Ground state of a quantum graph with four independent loops and four Dirichlet ends

The wires are AB, AC, AD, BH, CD, CF, CG, DE, EF, EG, EH, BO, FO, GO, HO of length 1. On each, the Hamiltonian is −d²/dx². At an end marked O, ψ = 0. At the vertices A to H, ψ is continuous and its outgoing slopes add up to zero. Bound the lowest level λ₁.

Bounds are rounded outwards (lower ones down, upper ones up), and the tabulated energies are rounded up. Gaps come from the printed bounds.

The total length is 15, and every point has two routes to O that share no wire, so rearrangement onto an interval gives λ₁ ≥ π²/225 ≥ 0.0438.

The torsion function w solves −w″ = 1. Its vertex values, named after the vertices, obey Σ(own − neighbour's)/ℓ = Σℓ/2, summed over a vertex's wires, of lengths ℓ:

6A − 2B − 2C − 2D = 3
−2A + 6B − 2H = 3
−A + 4C − D − F − G = 2
−2A − 2C + 6D − 2E = 3
−D + 4E − F − G − H = 2
−2C − 2E + 6F = 3
−2C − 2E + 6G = 3
−2B − 2E + 6H = 3

So (A, B, C, D, E, F, G, H) = (1275, 819, 1254, 1353, 1131, 928, 928, 783)/266.

wire | ℓ | w, with x from the first end | maximum | ∫w | ∫w²
AB | 1 | 1275/266 − 17x/14 − x²/2 | 4.793 at A | 4.019 | 16.40
AC | 1 | 1275/266 + 8x/19 − x²/2 | 4.882 at x = 8/19 | 4.837 | 23.40
AD | 1 | 1275/266 + 211x/266 − x²/2 | 5.108 at x = 211/266 | 5.023 | 25.24
BH | 1 | 117/38 + 97x/266 − x²/2 | 3.145 at x = 97/266 | 3.095 | 9.58
CD | 1 | 33/7 + 116x/133 − x²/2 | 5.095 at x = 116/133 | 4.984 | 24.85
CF | 1 | 33/7 − 193x/266 − x²/2 | 33/7 at C | 4.185 | 17.64
CG | 1 | 33/7 − 193x/266 − x²/2 | 33/7 at C | 4.185 | 17.64
DE | 1 | 1353/266 − 89x/266 − x²/2 | 5.086 at D | 4.753 | 22.65
EF | 1 | 1131/266 − 5x/19 − x²/2 | 4.252 at E | 3.954 | 15.68
EG | 1 | 1131/266 − 5x/19 − x²/2 | 4.252 at E | 3.954 | 15.68
EH | 1 | 1131/266 − 215x/266 − x²/2 | 4.252 at E | 3.681 | 13.69
BO | 1 | 117/38 − 49x/19 − x²/2 | 117/38 at B | 1.623 | 3.42
FO | 1 | 464/133 − 795x/266 − x²/2 | 3.489 at F | 1.828 | 4.36
GO | 1 | 464/133 − 795x/266 − x²/2 | 3.489 at G | 1.828 | 4.36
HO | 1 | 783/266 − 325x/133 − x²/2 | 2.944 at H | 1.555 | 3.14

For a positive function, the least value of −w″/w is a lower bound (Barta), so λ₁ ≥ 1/max w ≥ 0.1957. As a trial state, w gives λ₁ ≤ ∫w/∫w² ≈ 53.50/217.7, at most 0.2458.

Grounding one more vertex (ψ = 0 there) gives a lowest level of at most λ₂. The new torsion function peaks at 2.367 for A, 3.754 for B, 1.929 for C, 1.814 for D, 2.568 for E, 3.362 for F, 3.362 for G and 3.909 for H. With D grounded it has A = 75/47, B = 147/94, C = 81/47, E = 81/47, F = 155/94, G = 155/94, H = 75/47 and peaks on CF, on CG, on EF and on EG, so Barta gives λ₂ ≥ 0.551.

With more digits, the energy of w is 53.5019/217.732 ≈ 0.24572, and its variance is 15/217.732 − 0.24572² ≈ 0.00851. Temple's bound is 0.24572 − 0.00851/(0.551 − 0.24572), so λ₁ ≥ 0.2178, above Barta's 0.1957. Each further step solves −v″ = w and replaces w by v. The table gives its energy and variance, and Temple's bound both with λ₂ ≥ 0.551 and with λ₂ ≥ 1.36, which an exact count of levels proves.

step | upper | variance | lower, with 0.551 | with 1.36 | smaller gap/upper | time so far
1 | 0.24573 | 0.00851 | 0.2178 | 0.2380 | 3.1% | <1 ms
2 | 0.2434407 | 6.14×10⁻⁵ | 0.243241 | 0.243385 | 0.023% | 2 ms
3 | 0.24339742 | 1.43×10⁻⁶ | 0.2433927 | 0.2433961 | 0.00054% | 5 ms
4 | 0.2433963182 | 3.73×10⁻⁸ | 0.243396196 | 0.243396284 | 1.4×10⁻⁵% | 7 ms